Enclosing the natural occupation numbers of HNGe

HNGe is linear, in the order H–N–Ge along z. It has N–H = 1.01 Å and N–Ge = 1.65 Å. Ĥ is the Coulomb Hamiltonian of 10 electrons (30 more are frozen) in 9 orbitals: 8σ² 9σ² 10σ² 4π⁴ of Hartree–Fock (RHF) in cc-pVDZ, and the 4 virtual combinations closest to the STO-3G space. Its rounded integrals define a finite-basis problem, not the continuum one. Energies are in mEh, with totals counted from E(RHF) = −2130.335 Eh. The Fock levels are 8σ −1055 (66% on N), 9σ −688 (49% on N), 10σ −421 (84% on Ge), 4π −376 (75% on N), 5π 177 (76% on Ge), 11σ 428 (51% on Ge) and 12σ 718. Percentages are uncertified weights of orbitals on atoms and, below, of vectors in excitations i → a of the RHF determinant (only the largest are listed).

ψ is the lowest of 1436 ¹A₁ states (in C₂v), and n₁ ≥ … ≥ n₉ are the eigenvalues of its spin-summed one-electron density matrix. Given sharp floors L under its energy and β under the next level, bound them from the energies E and occupations of trial states φ: configuration interaction truncated by excitation rank. Bounds are rounded outwards. Widths are taken from the printed bounds; other table entries, intermediate steps and diagnostics use unrounded values.

As an exception, sums of occupations come from their rounded bounds. The margin (±) from Weyl's inequality is rounded up.

The second ¹A₁ level (89% 4π → 5π), rounded down, is β = 126. A verified Cholesky factorization of Ĥ − β plus a rank-one term proves that only ψ lies below it (this step needs the whole matrix, and is not timed below). A converged Temple bound gives L ≈ −114.378. By Eckart, the angle between φ and ψ has sin²θ ≤ (E − L)/(β − L). Half of any orbital's occupation is a probability, sin²α, and no measurement separates two states by more than their angle, so α moves by at most θ. By min–max this holds for each n_k.

CISDT lies 6.3536 above L, so θ ≤ arcsin √(6.3536/240.378) ≈ 0.1634. Its n₆ = 0.0605 has α = 0.1748, so ψ's lies between 2 sin²(0.1748 − θ) and 2 sin²(0.1748 + θ), in [0.0002, 0.2202]. Its n₅ = 1.9487 has α = 1.4099, so ψ's lies between 2 sin²(1.4099 − θ) and 2, in [1.797, 2]. Weyl's inequality with the trace distance gives only n₆ = 0.0605 ± 0.326, which does not even prove it positive. The last column divides by the uncertified true n₆ = 0.0705.
φ | dimension | ms to find φ | E − L | θ ≤ | true θ (uncertified) | n₅ of φ | of ψ | n₆ of φ | of ψ | width/n₆
RHF | 1 | <0.1 | 114 | 0.762 | 0.31 | 2 | [1.048, 2] | 0 | [0, 0.952] | 14
CISD | 78 | 0.5 | 11.4 | 0.220 | 0.081 | 1.9581 | [1.745, 2] | 0.0496 | [0, 0.272] | 3.9
CISDT | 298 | 4 | 6.35 | 0.164 | 0.057 | 1.9487 | [1.797, 2] | 0.0605 | [0.0002, 0.2202] | 3.1
CISDTQ | 751 | 44 | 0.867 | 0.0602 | 0.018 | 1.9424 | [1.895, 1.976] | 0.0681 | [0.031, 0.119] | 1.2
CISDTQ5 | 1163 | 150 | 0.0961 | 0.0200 | 0.0052 | 1.9404 | [1.926, 1.954] | 0.0702 | [0.056, 0.086] | 0.43
CISDTQ56 | 1380 | 230 | 0.0150 | 0.00789 | 0.0018 | 1.9403 | [1.934, 1.946] | 0.0704 | [0.064, 0.077] | 0.18

With CISDTQ56's θ ≤ 0.00789:
occupation | φ's natural orbital | in φ | α | in ψ
n₁ | 95% 8σ | 1.9883 | 1.4942 | [1.9857, 1.9906]
n₂ | 95% 9σ | 1.9770 | 1.4633 | [1.9734, 1.9803]
n₃ | 97% 10σ | 1.9664 | 1.4407 | [1.9621, 1.9703]
n₄, n₅ | 100% 4π | 1.9403 | 1.3971 | [1.934, 1.946]
n₆, n₇ | 100% 5π | 0.0704 | 0.1888 | [0.064, 0.077]
n₈ | 93% 11σ | 0.0263 | 0.1149 | [0.0228, 0.0301]
n₉ | 93% 12σ | 0.0208 | 0.1021 | [0.0176, 0.0241]

The weak occupations, from n₆ on, add up to [0.168, 0.209], while 10 less the others gives [0.166, 0.211]. Between 0.02 and 1.98, a common rule for choosing active orbitals, lie n₃ to n₈, and n₂ and n₉ remain undecided. Lowering L by 0.1 would widen n₆ to [0.055, 0.088], by 1 to [0.030, 0.126] and by 10 to [0, 0.290].

Varying N–Ge, with new orbitals, CISDTQ56 gives:
N–Ge | E − L | β − L | θ ≤ | n₅ of φ | of ψ | n₆ of φ | of ψ
1.40 Å | 0.00668 | 330 | 0.00450 | 1.9596 (4π) | [1.9570, 1.9622] | 0.0499 (5π) | [0.0471, 0.0528]
1.65 Å | 0.0150 | 240 | 0.00789 | 1.9403 (4π) | [1.934, 1.946] | 0.0704 (5π) | [0.064, 0.077]
1.90 Å | 0.0317 | 173 | 0.0136 | 1.9104 (4π) | [1.898, 1.922] | 0.1010 (5π) | [0.089, 0.114]
2.20 Å | 0.0655 | 119 | 0.0235 | 1.8599 (4π) | [1.835, 1.883] | 0.1515 (5π) | [0.127, 0.178]
2.60 Å | 0.110 | 93 | 0.0344 | 1.7657 (4π) | [1.719, 1.809] | 0.2436 (5π) | [0.200, 0.291]

So n₆ rises at each step from 1.40 Å to 2.60 Å.